Casimir bounds for Cr₄Cu₄ as a triple cubane

Sites 1, 2, 7, 8 are Cr³⁺ (s = 3/2); sites 3, 4, 5, 6 are Cu²⁺ (s = 1/2). H = Σ J Sᵢ·Sⱼ over 16 bonds (model values, cm⁻¹):
J = 10 on 1–2, 1–3, 1–4, 2–3, 2–4, 5–7, 5–8, 6–7, 6–8, 7–8
J = −10 on 3–4, 3–5, 3–6, 4–5, 4–6, 5–6
Bound E₀, the lowest of its 4096 energies, by splitting H into solvable pieces.

Bounds are rounded outwards (lower ones down, upper ones up). Gaps, the slack and its shares come from the printed numbers.

If H is a sum of pieces, E₀ is at least the sum of their lowest eigenvalues. S(A) sums the spins on the sites A, so S(A)² = Σ s(s+1) + 2Σ Sᵢ·Sⱼ. Two such spins of sizes a and b, coupled to c (written a ⊗ b → c), have S(A)·S(B) = [c(c+1) − a(a+1) − b(b+1)]/2. Images are under the 32 symmetries generated by (7 8), (5 6), (3 4), (1 2) and (1 7)(2 8)(3 5)(4 6).

Minimizing each bond, E₀ ≥ −2×10×(3/2)×(3/2 + 1) − 8×10×(1/2)×(3/2 + 1) − 6×10×(1/2)×(1/2) = −190. That would need S₁·S(2,3,4) = −3.75 − 2×1.25 = −6.25, below its minimum −5.25.

A star is a site with some of its neighbours. A linear program shares the couplings among stars:
  5 S₁·S(2,3,4) ≥ −5×(3/2)×(5/2 + 1) = −26.25; likewise S₂·S(1,3,4), S₇·S(5,6,8) and S₈·S(5,6,7)
  5 S₃·S(1,2) ≥ −5×(1/2)×(3 + 1) = −10; likewise S₄·S(1,2), S₅·S(7,8) and S₆·S(7,8)
  −10 S₃·S₄ ≥ −10×(1/2)×(1/2) = −2.5; likewise S₅·S₆
  −10 S₃·S₅ ≥ −10×(1/2)×(1/2) = −2.5; likewise S₃·S₆, S₄·S₅ and S₄·S₆
Pairs in several pieces get their full J: 2×5 = 10 on 1–2, 1–3 (and pairs equivalent by symmetry). So E₀ ≥ −4×26.25 − 4×10 − 2×2.5 − 4×2.5 = −160. No weights do better: ⟨Sᵢ·Sⱼ⟩ = −3.25 on 1–2, 7–8; −1 on 1–3, 1–4, 2–3, 2–4, 5–7, 5–8, 6–7, 6–8; 0.25 on 3–4, 3–5, 3–6, 4–5, 4–6, 5–6 obeys all such inequalities at this energy. But it makes S(1,2,3,4)² = 9 + 2×(−3.25 − 4×1 + 0.25) = −5, below its minimum 0.

Adding triangles and tetrahedra:
  5 S(1,2,3,4)² ≥ 0; likewise S(5,6,7,8)²
  −20 S₃·S₄ ≥ −20×(1/2)×(1/2) = −5; likewise S₅·S₆
  −10 S₃·S₅ ≥ −10×(1/2)×(1/2) = −2.5; likewise S₃·S₆, S₄·S₅ and S₄·S₆
Pairs in several pieces get their full J: 10 − 20 = −10 on 3–4 (and pairs equivalent by symmetry). Subtract the squares' s(s+1) terms, 20×3.75 + 20×0.75 = 90. So E₀ ≥ −2×5 − 4×2.5 − 90 = −110. Bicliques such as S(3,4)·S(1,2,5,6) gain nothing.

Any state's mean energy bounds E₀ from above. A collinear state with 2, 7 down frustrates 1–3, 1–4, 5–8, 6–8 and gives −2×22.5 − 4×7.5 − 6×2.5 + 4×7.5 = −60. In a coupled state Sᵢ acts as gᵢS(A) (projection theorem), with g = 1 at first. Joining A to B adds the energy K times the product S(A)·S(B), where K = Σ J gᵢgⱼ over the bonds between them:
  Align S(3,4) to 1: g = 1/2, inner bonds −10×0.25 = −2.5.
  Align S(5,6) to 1: g = 1/2, inner bonds −10×0.25 = −2.5.
  S₁ with S₂, 3/2 ⊗ 3/2 → 1: product (2 − 3.75 − 3.75)/2 = −2.75, K = 10, energy −27.5; g scales by 1/2 and 1/2.
  S(1,2) with S(3,4), 1 ⊗ 1 → 0: product (0 − 2 − 2)/2 = −2, K = 4×10×(1/2)×(1/2) = 10, energy −20.
  S(5,6) with S₈, 1 ⊗ 3/2 → 3/2: product (3.75 − 2 − 3.75)/2 = −1, K = 2×10×(1/2) = 10, energy −10; g scales by (2 − 1)/3.75 = 4/15 and 11/15.
  S(5,6,8) with S₇, 3/2 ⊗ 3/2 → 0: product (0 − 3.75 − 3.75)/2 = −3.75, K = 2×10×(2/15) + 10×(11/15) = 10, energy −37.5.
So E₀ ≤ −2×2.5 − 27.5 − 20 − 10 − 37.5 = −100, with S = 0.

method | certified E₀ | relative gap to −104.58
16 bonds | ≥ −190.00 | 82%
+ 120 stars | ≥ −160.00 | 53%
+ 15 triangles and tetrahedra | ≥ −110.00 | 5.2%
+ 27 bicliques | ≥ −110.00 | 5.2%
+ mixtures of S(A)², S(B)², S(A)·S(B) (<0.1 s) | ≥ −110.00 | 5.2%
SDP, ⟨O†O⟩ ≥ 0 for O linear in the spins (6 moments, <0.1 s) | ≥ −150.01 | 43%
SDP, O quadratic (40 moments, <0.1 s) | ≥ −104.70 | 0.11%
collinear | ≤ −60.00 | 43%
coupled | ≤ −100.00 | 4.4%
diagonalization (blocks ≤ 152, <0.1 s) | −104.59 to −104.58 | 0

Uncertified ⟨Sᵢ·Sⱼ⟩, averaged over images, in the ground state (coupled state in brackets): −2.75 (−2.75) on 1–2, −0.47 (−0.50) on 1–3, 0.25 (0.25) on 3–4, 0.18 (0.00) on 3–5. The last split's slack, −104.58 + 110 = 5.42, divides among its pieces by how far their means in that state (from unrounded correlations) exceed their minima:
piece | mean | minimum | share with images
5 S(1,2,3,4)² | 1.39 | 0 | 51%
−10 S₃·S₅ | −1.84 | −2.5 | 49%
−20 S₃·S₄ | −5 | −5 | 0%

Diagonalization finds S = 0 for the ground state. It puts other total spins, led by 1, above −97.92, so at least 6.66 cm⁻¹ higher.